Rabi model with a Kerr term: which of two sectors lies lower

A doublet (σz = ±1, σ₊ = σ₋† = |↑⟩⟨↓|) couples to an untruncated oscillator a. In units of a's quantum,
H = a†a + σz + 0.5a†²a² + 0.8(a + a†)(σ₊ + σ₋).
E₁ is the lowest energy among the states that H connects to |0,↓⟩ (no quanta), and E₂ the same for |0,↑⟩. Enclose E₂ − E₁.

Bounds, which may include a small safety margin, are rounded outwards (lower ones down, upper ones up), and pivots are rounded down. Gaps come from the printed numbers.

First sector. aσ₊ annihilates |0,↓⟩, and a†σ₊ and a†σ₋ alternately generate |0,↓⟩, |1,↑⟩, |2,↓⟩, |3,↑⟩, |4,↓⟩, …. In this chain d(n) = ⟨n|H|n⟩ and β(n) = ⟨n−1|H|n⟩², counting sites from 0.
|2j,↓⟩: d(2j) = 2j − 1 + 0.5(2j)(2j−1) = 2j² + j − 1, β(2j) = 0.64(2j).
|2j+1,↑⟩: d(2j+1) = (2j+1) + 1 + 0.5(2j+1)(2j) = 2j² + 3j + 2, β(2j+1) = 0.64(2j+1).
Thus d = −1, 2, 2, 7, 9, 16, 20, 29, … and β = 0, 0.64, 1.28, 1.92, 2.56, 3.2, 3.84, 4.48, ….

Second sector. aσ₋ annihilates |0,↑⟩, and a†σ₋ and a†σ₊ alternately generate |0,↑⟩, |1,↓⟩, |2,↑⟩, |3,↓⟩, |4,↑⟩, ….
|2j,↑⟩: d(2j) = 2j + 1 + 0.5(2j)(2j−1) = 2j² + j + 1, β(2j) = 0.64(2j).
|2j+1,↓⟩: d(2j+1) = (2j+1) − 1 + 0.5(2j+1)(2j) = 2j² + 3j, β(2j+1) = 0.64(2j+1).
Thus d = 1, 0, 4, 5, 11, 14, 22, 27, … and β = 0, 0.64, 1.28, 1.92, 2.56, 3.2, 3.84, 4.48, ….

In the first sector, ψ = (50, −14, 5, −1) has Σψ² = 2722 and Σdψ² = −2500 + 392 + 50 + 7 = −2051, and the links subtract 2(700√0.64 + 70√1.28 + 5√1.92) ≥ 1292.2, so ⟨H⟩ ≤ (−2051 − 1292.2)/2722 ≤ −1.228. For any weight q > 0, a link can lower the energy by at most qψ(n)² + (β/q)ψ(n−1)², by a completed square. So H ≥ diag R, with R(n) = d(n) − q(n) − β(n+1)/q(n+1) and q(0) = 0. In the second sector, q(2j) = 1.6(2j) and q(2j+1) = 1.6(2j+1) give
R(2j) = 2j² + j + 1 − 1.6(2j) − 0.4 = 2j² − 2.2j + 0.6,
R(2j+1) = 2j² + 3j − 1.6(2j+1) − 0.4 = 2j² − 0.2j − 2.
Beyond site 3, R(n) ≥ R(4) = 4.2 ≥ x = −0.679, so there the pivots of H − x, eliminated inwards by p(n) = d(n) − x − β(n+1)/p(n+1), are at least q(n). From q(4) = 6.4, rounding down:
p(3): 5.679 − 2.56/6.4 → 5.279
p(2): 4.679 − 1.92/5.279 → 4.315
p(1): 0.679 − 1.28/4.315 → 0.382
p(0): 1.679 − 0.64/0.382 → 0.003
All are positive, so E₂ ≥ −0.679 > −1.228 ≥ E₁.

Conversely, for E₂, ψ = (10, −20, 5, −1) has Σψ² = 526 and Σdψ² = 100 + 100 + 5 = 205, and the links subtract 2(200√0.64 + 100√1.28 + 5√1.92) ≥ 560.13, so ⟨H⟩ ≤ (205 − 560.13)/526 ≤ −0.675. For E₁, q(2j) = 1.25(2j) and q(2j+1) = 2.5(2j+1) give
R(2j) = 2j² + j − 1 − 1.25(2j) − 0.256 = 2j² − 1.5j − 1.256,
R(2j+1) = 2j² + 3j + 2 − 2.5(2j+1) − 0.512 = 2j² − 2j − 1.012.
Beyond site 3, R(n) ≥ R(5) = 2.988 ≥ x = −1.23, and from q(4) = 5:
p(3): 8.23 − 2.56/5 → 7.718
p(2): 3.23 − 1.92/7.718 → 2.981
p(1): 3.23 − 1.28/2.981 → 2.8
p(0): 0.23 − 0.64/2.8 → 0.001
Hence 0.549 ≤ E₂ − E₁ ≤ −0.675 + 1.23 = 0.555.

With more digits, and the two gaps' sum relative to the splitting of about 0.551:
last site kept | E₁ | E₂ | both gaps/splitting | decided | time
1 | [−1.236, −1.199] | [−0.77, −0.44] | 0.67 | yes | 7 ms
2 | [−1.2288, −1.2261] | [−0.681, −0.660] | 0.043 | yes | 7 ms
3 | [−1.22865, −1.22847] | [−0.6781, −0.6767] | 0.0029 | yes | 6 ms
4 | [−1.2285602, −1.2285580] | [−0.677468, −0.677440] | 5.5e-5 | yes | 8 ms
So 0.551090 ≤ E₂ − E₁ ≤ 0.551121 from the last row, against 1 without the coupling. The last row's upper states have ⟨a†a⟩ ≈ 0.0970 and ⟨σz⟩ ≈ −0.850, against ⟨a†a⟩ ≈ 0.885 and ⟨σz⟩ ≈ −0.545 (uncertified).

With the couplings scaled by λ:
λ | E₂ − E₁
0.25 | [0.955, 0.956]
0.5 | [0.844, 0.845]
0.75 | [0.701, 0.702]
1 | [0.551, 0.552]
1.25 | [0.408, 0.409]
1.5 | [0.283, 0.284]
2 | [0.104, 0.105]